Exactly solvable pieces for the spin-3/2 Heisenberg model on the martini lattice with centred nonagons, J = (1, 1, 1/2, 1)

Spins 3/2 sit on the infinite martini lattice with centred nonagons. Its 2D cell has five sites (A, B, C1 to C3), and C1(−1,1) is C1 shifted by (−1,1) cells. Each cell's 15 bonds form four symmetry classes:
class 1, J₁ = 1: C1–C2, C1–C3, C2–C3 (making triangles)
class 2, J₂ = 1: B–C1(−1,1), B–C2(−1,0), B–C3 (making three-arm stars)
class 3, J₃ = 1/2: A–C1, A–C1(−1,0), A–C2(−1,0), A–C2(0,−1), A–C3, A–C3(0,−1) (spokes, making a connected net)
class 4, J₄ = 1: A–B, A–B(0,−1), A–B(1,−1) (spokes, making a connected net)
H = Σ J Sᵢ·Sⱼ counts each bond once, with ħ = 1. Bound the ground-state energy per site, e.

Decimal bounds are rounded outwards (lower ones down, upper ones up). Gaps and percentages come from the printed numbers.

Let cₖ be the mean of ⟨S·S⟩ over class k. The classes have 3/5, 3/5, 6/5 and 3/5 bonds per site, so e = (3/5)c₁ + (3/5)c₂ + (3/5)c₃ + (3/5)c₄. An operator inequality on a small piece, averaged over its symmetry copies, constrains c₁, c₂, c₃ and c₄ in any state. Minimizing e under such constraints gives a lower bound. A piece's sites are numbered as listed, and a sum of spins shares its letter with its quantum number.

Single bonds allow −15/4 ≤ c₁, c₂, c₃, c₄ ≤ 9/4, so e ≥ −9, with the optimum c = (−15/4, −15/4, −15/4, −15/4).

Stars.
(a) On the four-arm star {B, A, C3, A(0,1), A(−1,1)}, K = S₂+S₃+S₄+S₅ and T = S₁+K give S₁·K = (1/2)T(T+1) − (1/2)K(K+1) − 15/8, with minimum −21/2 at (K, T) = (6, 9/2) (next −9 at (5, 7/2), then −15/2 at (4, 5/2)). Its bonds 1–3 (class 2) and 1–2, 1–4, 1–5 (class 4) give c₂ + 3c₄ ≥ −21/2, which the last optimum's −15 violates.
(b) On the five-arm star {C1, A, C2, C3, A(1,0), B(1,−1)}, K = S₂+…+S₆ and T = S₁+K give S₁·K = (1/2)T(T+1) − (1/2)K(K+1) − 15/8, with minimum −51/4 at (K, T) = (15/2, 6) (next −45/4 at (13/2, 5), then −39/4 at (11/2, 4)). Its bonds 1–3, 1–4 (class 1), 1–6 (class 2) and 1–2, 1–5 (class 3) give 2c₁ + c₂ + 2c₃ ≥ −51/4, which the last optimum's −75/4 violates.
(c) On the six-arm star {B, A, C3, A(0,1), C2(−1,0), A(−1,1), C1(−1,1)}, K = S₂+…+S₇ and T = S₁+K give S₁·K = (1/2)T(T+1) − (1/2)K(K+1) − 15/8, with minimum −15 at (K, T) = (9, 15/2) (next −27/2 at (8, 13/2), then −12 at (7, 11/2)). Its bonds 1–3, 1–5, 1–7 (class 2) and 1–2, 1–4, 1–6 (class 4) give 3c₂ + 3c₄ ≥ −15, which the last optimum's −45/2 violates.
By (a), (b) and (c), e = (3/20)(c₂ + 3c₄) + (3/10)(2c₁ + c₂ + 2c₃) + (1/20)(3c₂ + 3c₄) ≥ −63/40 − 153/40 − 3/4 = −123/20, now at c = (−3, −9/4, −9/4, −11/4).

Simplices.
(d) On the triangle {A, B, C3}, T = S₁+S₂+S₃ gives S₁·S₂ + S₁·S₃ + S₂·S₃ = (1/2)T(T+1) − 45/8, with minimum −21/4 at T = 1/2 (next −15/4 at 3/2, then −5/4 at 5/2). Its bonds 2–3 (class 2), 1–3 (class 3) and 1–2 (class 4) give c₂ + c₃ + c₄ ≥ −21/4, which the last optimum's −29/4 violates.
(e) The triangle {C1, C2, C3} has the levels of (d). Its three bonds of class 1 give 3c₁ ≥ −21/4, which the last optimum's −9 violates.
By (d) and (e), e = (3/5)(c₂ + c₃ + c₄) + (1/5)(3c₁) ≥ −63/20 − 21/20 = −21/5, now at c = (−7/4, −11/4, −1/4, −9/4).

Complete multipartite pieces gain nothing, as c = (−7/4, −11/4, −1/4, −9/4) still satisfies all 4 inequalities kept for these pieces, which aren't listed here.

Pieces with weighted inner bonds.
(f) On the braced square {A, C2, C1, C3}, K = S₁+S₂, L = S₃+S₄ and T = K+L give K·L + 2S₃·S₄ = (1/2)T(T+1) + (1/2)L(L+1) − (1/2)K(K+1) − 15/2, with minimum −19/2 at (K, L, T) = (3, 1, 2) and (3, 2, 1) (next −17/2 at (2, 1, 1)). Its bonds 2–3, 2–4, 3–4 (class 1) and 1–3, 1–4 (class 3), counted with their weights, give 4c₁ + 2c₃ ≥ −19/2, which the last optimum's −15/2 satisfies.
(g) On the three-triangle windmill {B, A, C3, A(0,1), C1(−1,1), C2(−1,0), A(−1,1)}, K = S₂+S₃, L = S₄+S₅, M = S₆+S₇, N = K+L+M and T = S₁+N give 4S₁·N + 3S₆·S₇ + 3S₄·S₅ + 3S₂·S₃ = 2T(T+1) − 2N(N+1) + (3/2)M(M+1) + (3/2)L(L+1) + (3/2)K(K+1) − 165/4, with minimum −195/4 at (K, L, M, N, T) = (1, 1, 1, 3, 3/2), (1, 1, 2, 4, 5/2), (1, 2, 2, 5, 7/2) and (2, 2, 2, 6, 9/2) (next −183/4), up to swapping like groups of sites. Its bonds 1–3, 1–5, 1–6 (class 2), 2–3, 4–5, 6–7 (class 3) and 1–2, 1–4, 1–7 (class 4), counted with their weights, give 12c₂ + 9c₃ + 12c₄ ≥ −195/4, which the last optimum's −249/4 violates.
By (e), (f) and (g), e = (1/10)(3c₁) + (3/40)(4c₁ + 2c₃) + (1/20)(12c₂ + 9c₃ + 12c₄) ≥ −21/40 − 57/80 − 39/16 = −147/40, now at c = (−7/4, −7/8, −5/4, −9/4).

Trial states give upper bounds.
Point the spins in a plane, with A at 0°, B at 120°, C1 at 60°, C2 at 180°, C3 at 300°, and turn them by 300° and 240° per cell along the two axes. Then c₁ = (9/4)cos 120°, c₂ = (3/2)cos 120° + (3/4)cos 180°, c₃ = (3/2)cos 60° + (3/4)cos 120° and c₄ = (3/2)cos 120° + (3/4)cos 180°, so e ≤ −9/4 = −2.25.
Put B and C3 down and A, C1 and C2 up in every cell. Then 2 of 3, 2 of 3, 2 of 6 and 3 of 3 bonds are antiparallel, so c = (−3/4, −3/4, 3/4, −9/4) and e ≤ −9/5 = −1.8.
On each antiparallel bond of class 1, 2 or 4, with i up and j down, now apply exp(−2iθ SˣᵢSʸⱼ), and write s = sin θ, u = cos θ. These gates commute, and a partner of spin S shortens a site's mean spin by u^(2S). Summing 2S over a site's partners gives m = 9 (A), 15 (B) and 6 (C1, C2, C3). With g = uᵐ⁻¹, a gated bond's ⟨S·S⟩ is multiplied by gᵢgⱼ + s(gᵢ + gⱼ), and any other's by u^(2S) for each partner that its ends don't share:
  c₁ = (3/4)u⁶ − (3/2)u¹⁰ − 3su⁵
  c₂ = −(3/2)u¹⁹ + (3/4)u²¹ − (3/2)su⁵ − (3/2)su¹⁴
  c₃ = (3/2)u⁹ − (3/4)u¹⁵
  c₄ = −(9/4)u²² − (9/4)su⁸ − (9/4)su¹⁴
At s = 0.14, c ≈ (−1.0516, −1.0163, 0.7256, −2.3750) and e ≤ −2.2303.
Or isolate the two-arm stars {B, A, A(0,1)} and {B(0,1), C3(0,1), C1(−1,2)} and the bonds {C2, C3} and {C1(0,1), C2(0,1)}, repeated by (1,0) and (1,−2). Rotation-averaged ground states make all other bonds vanish. On {B, A, A(0,1)}, K = S₂+S₃ and T = S₁+K give S₁·K = (1/2)T(T+1) − (1/2)K(K+1) − 15/8, with minimum −6 at (K, T) = (3, 3/2). So e ≤ (−2 × 6 − 2 × 15/4)/10 = −39/20 = −1.95.

Each row keeps the pieces above it, except in the last column. Gaps run from the exact fractions above to the −9/4 of the coplanar state, relative to its magnitude.
pieces added | inequalities kept for these pieces (the strongest for each left side) | e ≥ | gap | e ≥ from these and single bonds
single bonds | 8 | −9.0000 | 300% | −9.0000
stars | 25 | −6.1500 | 173% | −6.1500
simplices | 3 | −4.2000 | 87% | −4.2000
complete multipartite pieces | 4 | −4.2000 | 87% | −7.2000
pieces with weighted inner bonds | 379 | −3.6750 | 63% | −3.6802
The last column also rests on:
  c₁ + c₂ + c₃ + c₄ ≥ −12, from equal weights on the square {A, C1, C3, B(1,−1)} (opposite corners first)
  11c₁ + 4c₂ + 4c₃ + 3c₄ ≥ −69/2, from weights 4 (1–2, 1–3, 1–4, 1–5) and 3 (2–3, 4–5) on the bow tie {C1, A, B(1,−1), C2, C3}
  7c₂ + 6c₃ + 21c₄ ≥ −63, from weights 7 (1–2, 1–3, 1–4, 1–5) and 3 (3–4, 3–5) on the 5-site piece {B, A(−1,1), C3, A, A(0,1)}
  for complete multipartite pieces, e = (3/5)(c₁ + c₂ + c₃ + c₄) ≥ −36/5
  for pieces with weighted inner bonds, e = (19/332)(4c₁ + 2c₃) + (14/415)(11c₁ + 4c₂ + 4c₃ + 3c₄) + (1/415)(7c₂ + 6c₃ + 21c₄) + (31/830)(12c₂ + 9c₃ + 12c₄) ≥ −361/664 − 483/415 − 63/415 − 1209/664 = −6109/1660
Of the inequalities kept in all rows together, 401 aren't printed above, as no bound in the table needs them.

So −3.6750 ≤ e ≤ −2.2500. The coplanar state, with c = (−9/8, −3/2, 3/8, −3/2), leaves slack 15/8 in (e), 23/4 in (f) and 129/8 in (g). Multiplied by 1/10, 3/40 and 1/20, that is 13%, 30% and 57% of the gap of 57/40. With e ≤ −9/4, single bonds and the lettered inequalities force −1.750 ≤ c₁ ≤ 1.250.